Weighted clusters for the SU(3) Heisenberg model on a 3/8-depleted face-centred cubic lattice, J = (1, 1, 0.5)

SU(3) spins, each with three colours, sit on an infinite face-centred cubic lattice with 3/8 of its sites removed. Its 3D cell has five sites (A1 to A3, B, C), and B(−1,1,0) is B shifted by (−1,1,0) cells. Each cell's 18 bonds form three symmetry classes:
class 1, J₁ = 1: A1–B, A1–B(−1,1,0), A2–B, A2–B(−1,0,0), A3–B, A3–B(−1,0,−1) (making a connected net)
class 2, J₂ = 1: A1–C, A1–C(0,0,1), A2–C(0,−1,0), A2–C(0,0,1), A3–C, A3–C(0,−1,0) (making sheets)
class 3, J₃ = 0.5: A1–A2, A1–A2(0,1,0), A1–A3, A1–A3(0,1,1), A2–A3, A2–A3(0,0,1) (making sheets)
H = Σ J Pᵢⱼ counts each bond once. Pᵢⱼ swaps two sites' colours. Bound the ground-state energy per site, e.

Bounds are rounded outwards (lower ones down, upper ones up). Unless stated otherwise, gaps and percentages come from the printed numbers.

Let p₁, p₂, p₃ be the means of ⟨P⟩ over each class. Then e = 1.2 p₁ + 1.2 p₂ + 0.6 p₃. The contents of Young diagrams with at most three rows show 6p₁ ≥ −2 on a six-arm star (B, A1, A2, A3, A2(1,0,0), A1(1,−1,0), A3(1,0,1)), 6p₂ ≥ −2 on a six-arm star (C, A1, A3, A1(0,0,−1), A2(0,1,0), A2(0,0,−1), A3(0,1,0)) and 2p₁ + 2p₂ + 4p₃ ≥ −2 on an eight-arm star. Multiplying by 0.15, 0.15 and 0.15 and summing gives e ≥ −0.9000.

Any state bounds e from above. These repeat a unit along the given cell vectors, perhaps with commuting or disjoint gates on top, so that interval arithmetic can evaluate them on the infinite lattice.
optimized unit | repeated by | e ≤
five unentangled spins | (1,0,0) (0,1,0) (0,0,1) | 0.15 + 10⁻⁶
one 10-site cluster | (1,0,0) (1,−1,1) (0,1,1) | −0.2090
two 10-site clusters joined by six 3-site gates | (1,0,0) (1,−2,0) (0,1,2) | −0.2956

For Anderson's cluster bound, spread one cell's total couplings, 6 for p₁, 6 for p₂ and 3 for p₃, over the matching terms in a cluster, to make an operator W. Averaged over its symmetry copies, ⟨W⟩ = 5e in the ground state, so e ≥ λ/5 for its lowest eigenvalue λ. The weights can be tuned, and other terms added with weights that cancel over equivalent places, since neither changes that average. These are five of 38 clusters tried with tuned weights, each the best trade-off of bound and simplicity in its size range, except IV, picked as a weaker contrast:
I, A1 with five of its eight neighbours: A1, B(−1,1,0), A2(0,1,0), A3(0,1,1), C, C(0,0,1)
II, A1 with six of its eight neighbours: A1, B(−1,1,0), A2(0,1,0), A3(0,1,1), C, C(0,0,1), B
III, A1 with its eight neighbours: A1, B, B(−1,1,0), C, C(0,0,1), A2, A3, A2(0,1,0), A3(0,1,1)
IV, a class-3 triangle with six of its 13 neighbours: A1, A2, A3, C, C(0,−1,0), C(0,0,1), B(−1,0,0), B(−1,1,0), B(−1,0,−1)
V, A1 with its eight neighbours and two further sites: A1, B, B(−1,1,0), C, C(0,0,1), A2, A3, A2(0,1,0), A3(0,1,1), C(0,−1,0), C(0,1,1)

The table has certified lower bounds on e, with the number of free weights in brackets. The gap is from a row's best bound to the best trial state's energy, relative to 1.2956, that state's depth below the infinite-temperature energy 1.
cluster | sites | bonds by class | equal weights | tuned weights | added pair terms | added three-site terms | gap | seconds
I | 6 | 3+4+3 | −1.3832 | −1.1446 (3) | none free | −1.1207 (6) | 64% | 0.2
II | 7 | 4+4+3 | −1.2553 | −0.9984 (4) | −0.9595 (5) | −0.9179 (10) | 48% | 0.5
III | 9 | 6+6+6 | −1.2117 | −0.8570 (3) | none free | −0.8182 (6) | 40% | 0.8
IV | 9 | 3+6+3 | −1.5470 | none free | none free | none free | 97% | 0.1
V | 11 | 6+10+6 | −0.9519 | −0.8423 (4) | −0.8246 (7) | not run | 41% | 6
On III, tuned weights close 39% of the gap from −1.2117, added pair terms none and added three-site terms 4.2%. The 7 sites of II beat the 9 of IV by 0.6291.

Number the sites of V from 1 to 11. Each row's terms share its weight evenly.
for | terms | equal weight | mean in a ground state of that W | tuned weight
p₁ | 1–2, 1–3 | 2 | −0.197 | 3.92
p₁ | 2–6, 2–7, 3–8, 3–9 | 4 | −0.560 | 2.08
p₂ | 1–4, 1–5 | 1.2 | −0.448 | 3.47
p₂ | 4–7, 4–8, 5–6, 5–9 | 2.4 | −0.284 | 2.09
p₂ | 6–10, 7–10, 8–11, 9–11 | 2.4 | −0.328 | 0.44
p₃ | 1–6, 1–7, 1–8, 1–9 | 2 | 0.197 | 2.64
p₃ | 6–7, 8–9 | 1 | −0.513 | 0.36
Equal weights let p₁ be −0.560 on 2–6 but −0.197 on the equivalent 1–2. Tuning gives these two terms the weights 0.52 and 2.0, and both means become −0.384 in a mixture of the tuned W's lowest states. For the Young diagrams [4,4,3], [5,3,3], [5,4,2], [6,4,1], [6,3,2], W's lowest levels are −4.2123, −4.1819, −4.0751, −3.9153, −3.8772, and no other sector goes below the least of them. With these rounded weights, interval Cholesky factorization proves W ≥ −4.2124, so e ≥ −0.8425. The table's −0.8423 comes from a separate certificate, with the weights tuned to seven decimals.

That optimum still tells apart operators that the lattice makes equivalent. Added terms equalize the sets (a), (b) and (c) in turn.
set | added terms | mean just before its turn | weight
(a) | P on 1–10, 1–11 | 0.650 | 0.243
(a) | P on 4–6, 4–9, 5–7, 5–8 | 0.391 | −0.243
(b) | P on 2–4, 2–5, 3–4, 3–5 | 0.568 | 0.117
(b) | P on 2–10, 3–11 | 0.488 | −0.117
(c) | P on 4–5 | 0.121 | 0.054
(c) | P on 4–10, 4–11, 5–10, 5–11 | 0.065 | −0.054
The seven earlier weights are now 3.76, 2.24, 3.383, 2.08, 0.537, 2.851, 0.149. With this rounding, W ≥ −4.1231, so e ≥ −0.8247, a gain of 0.0178. With unrounded weights, the three steps bring 93%, 5% and 2% of the gain. The table's −0.8246 comes from a separate certificate, with the weights tuned to seven decimals.

The best lower bound is the table's entry for III with added three-site terms, whose certificate isn't printed. So −0.8182 ≤ e ≤ −0.2956, which is 0.4456 to 0.9682 below the unentangled state's 0.15.
uncertified mean | optimum of cluster III | best trial state | difference × coefficient in e
p₁ | −0.3850 | −0.1345 | 0.3006
p₂ | −0.3841 | −0.1472 | 0.2843
p₃ | 0.1746 | 0.0706 | −0.0624
The last column adds up to 0.5225, which differs from cluster III's gap of 0.5226 owing to rounding.

Retuning cluster III, without added terms, at other values of J₃ gives these bounds, beside its uncertified means:
J₃ | e ≥ | p₁ | p₂ | p₃
−0.1 | −1.0723 | −0.39 | −0.46 | 0.44
0.1 | −0.9736 | −0.40 | −0.44 | 0.35
0.3 | −0.9041 | −0.41 | −0.42 | 0.24
0.7 | −0.8310 | −0.37 | −0.38 | 0.08
0.9 | −0.8211 | −0.30 | −0.39 | 0.002
1.3 | −0.8438 | −0.18 | −0.38 | −0.11
Used as a trial state at another J₃, the original ground state has energy e + (1.2 p₃)(J₃ − 0.5), which can't be below that row's bound. Since e ≤ −0.2956, J₃ = 1.3 gives p₃ ≥ (−0.8438 + 0.2956)/0.96 ≥ −0.572.